Magnetization steps of spins 3/2 on a strip of 6 edge-sharing triangles

All 8 sites have spin s = 3/2. H = Σ J Sᵢ·Sⱼ over 13 bonds:
J = 1 on 1–2, 1–3, 2–3, 2–4, 3–4, 3–5, 4–5, 4–6, 5–6, 5–7, 6–7, 6–8, 7–8
Bound the lowest energy E(S) of each total spin. With M the total Sᶻ, which M are provably the ground state's in H − hM?

Bounds on E(S) are rounded outwards (lower ones down, upper ones up), and the largest ε is rounded up. Gaps, steps and percentages come from the printed numbers.

The polarized state has E(12) = 13×2.25 = 29.25. A magnon Σ uᵢS⁻ᵢ lowers this by ε if εuᵢ = Σⱼ J sⱼ(uᵢ − uⱼ). Here Σⱼ J sⱼ is 3 on {1,8}, 4.5 on {2,7} and 6 on {3,4,5,6}, which leads to ε(ε − 6)(ε² − 12ε + 117/4)(ε⁴ − 21ε³ + (603/4)ε² − (1647/4)ε + 2349/8) = 0. The largest ε is the top root of ε² − 12ε + 117/4, just under 8.5981. With each spin split into 2s spins 1/2, magnons are bosons whose hard cores and SᶻSᶻ repulsion (J > 0) only raise the energy, so E(12 − k) ≥ 29.25 − 8.5981k, and ε is the saturation field.

For S = 6, split H − 4M into solvable pieces, whose minima add up to a lower bound. S(A) sums the spins on the sites A, and a ⊗ b → c gives the sizes of two spins and of their sum. M′ is a piece's own M:
  0.5 S₁·S₂ − 1.5M′ is least at 3/2 ⊗ 3/2 → 2: 0.5×(−0.75) − 1.5×2 = −3.375; likewise S₇·S₈
  0.5 S₂·S₄ − 0.5M′ is least at 3/2 ⊗ 3/2 → 0: 0.5×(−3.75) − 0.5×0 = −1.875; likewise S₅·S₇
  0.5 S₃·S(1,5) − 1.25M′ is least at 3/2 ⊗ 3 → 3/2: 0.5×(−6) − 1.25×(3/2) = −4.875; likewise S₆·S(4,8)
  0.25 S(1,2,3)² − 1.25M′ is least at spin 3/2: 0.25×3.75 − 1.25×(3/2) = −0.9375; likewise S(6,7,8)²
  0.25 S(2,3,4)² − 0.75M′ is least at spin 1/2: 0.25×0.75 − 0.75×(1/2) = −0.1875; likewise S(5,6,7)²
  0.25 S(3,4,5)² − 0.75M′ is least at spin 1/2: 0.25×0.75 − 0.75×(1/2) = −0.1875; likewise S(4,5,6)²
Bonds in several pieces get their full J: 2×0.5 = 1 on 1–2, 1–3, 2–3, 2–4, 3–4, 3–5, 4–5 (and bonds equivalent by symmetry). The pieces' fields total 1.5 + 2×1.25 = 4 on 1, 8; 1.5 + 1.25 + 0.75 + 0.5 = 4 on 2, 7; 2×1.25 + 2×0.75 = 4 on 3, 6; 1.25 + 3×0.75 + 0.5 = 4 on 4, 5. Subtract the squares' s(s+1) terms, 16.875. The sum is −2×3.375 − 2×1.875 − 2×4.875 − 2×0.9375 − 2×0.1875 − 2×0.1875 − 16.875 = −39.75, so at M = S, E(S) ≥ −39.75 + 4S.

A moment bound minimizes ⟨H⟩ requiring only ⟨O†O⟩ ≥ 0 for spin polynomials O of a given degree (at degree 3, scalars and vectors on connected sites), and that S² acts as S(S+1) in the moments used. From degree 2 it also uses two facts about a sector's lowest state: ⟨[H, Sᵢ·Sⱼ×Sₖ]⟩ = 0, and ⟨[O, [H, O]]⟩ ≥ 0 for O = Σ c Sᵢ·Sⱼ. At S = 6 the sizes are 16 (<0.1 s), 230 (0.2 s) and 1127 (2 s) moments. Certified bounds on E(S), with the pieces retuned for each S:
S | multiplets | magnons ≥ | pieces ≥ | degree 1 ≥ | degree 2 ≥ | degree 3 ≥ | trial ≤
11 | 7 | 20.651 | 19.500 | 11.543 | 20.558 | 20.651 | 20.652
10 | 28 | 12.053 | 10.250 | 4.379 | 12.772 | 12.922 | 12.927
9 | 84 | 3.455 | 2.500 | −1.991 | 5.862 | 6.048 | 6.068
8 | 202 | −5.143 | −4.750 | −7.594 | −0.212 | −0.010 | 0.018
7 | 406 | −13.741 | −10.250 | −12.453 | −5.493 | −5.308 | −5.265
6 | 700 | −22.339 | −15.750 | −16.597 | −10.013 | −9.907 | −9.891
5 | 1044 | −30.937 | −19.750 | −20.061 | −13.699 | −13.460 | −13.350
4 | 1351 | −39.535 | −23.750 | −22.868 | −16.676 | −16.400 | −16.316
3 | 1505 | −48.133 | −25.616 | −25.029 | −19.002 | −18.712 | −18.598
2 | 1400 | −56.731 | −27.250 | −26.538 | −20.691 | −20.404 | −20.315
1 | 1000 | −65.330 | −27.500 | −27.363 | −21.741 | −21.473 | −21.367
0 | 364 | −73.928 | −27.750 | −27.171 | −22.071 | −21.883 | −21.867

Relative to the spectrum's width, about 29.25 + 21.867 = 51.117, the worst gaps to the trial energies are 102% for magnons (at S = 0), 15% for pieces (at S = 4), 18% for degree 1 (at S = 11), 0.79% for degree 2 (at S = 3) and 0.22% for degree 3 (at S = 3).

M = S is lowest wherever its trial energy − hS is below the lower bound − hS′ of every other spin S′. That proves these steps below saturation:
  M = 0 between h = 0 and −21.473 + 21.867 = 0.394
  M = 1 between h = −21.367 + 21.883 = 0.516 and −20.404 + 21.367 = 0.963
  M = 2 between h = −20.315 + 21.473 = 1.158 and −18.712 + 20.315 = 1.603
  M = 3 between h = −18.598 + 20.404 = 1.806 and −16.4 + 18.598 = 2.198
  M = 4 between h = −16.316 + 18.712 = 2.396 and −13.46 + 16.316 = 2.856
  M = 5 between h = −13.35 + 16.4 = 3.05 and −9.907 + 13.35 = 3.443
  M = 6 between h = −9.891 + 13.46 = 3.569 and −5.308 + 9.891 = 4.583
  M = 7 between h = −5.265 + 9.907 = 4.642 and −0.01 + 5.265 = 5.255
  M = 8 between h = 0.018 + 5.308 = 5.326 and 6.048 − 0.018 = 6.03
  M = 9 between h = 6.068 + 0.01 = 6.078 and 12.922 − 6.068 = 6.854
  M = 10 between h = 12.927 − 6.048 = 6.879 and 20.651 − 12.927 = 7.724
  M = 11 between h = 20.652 − 12.922 = 7.73 and 29.25 − 20.652 = 8.598
The widest of these, at 1/2 of the full M, spans 12% of the saturation field.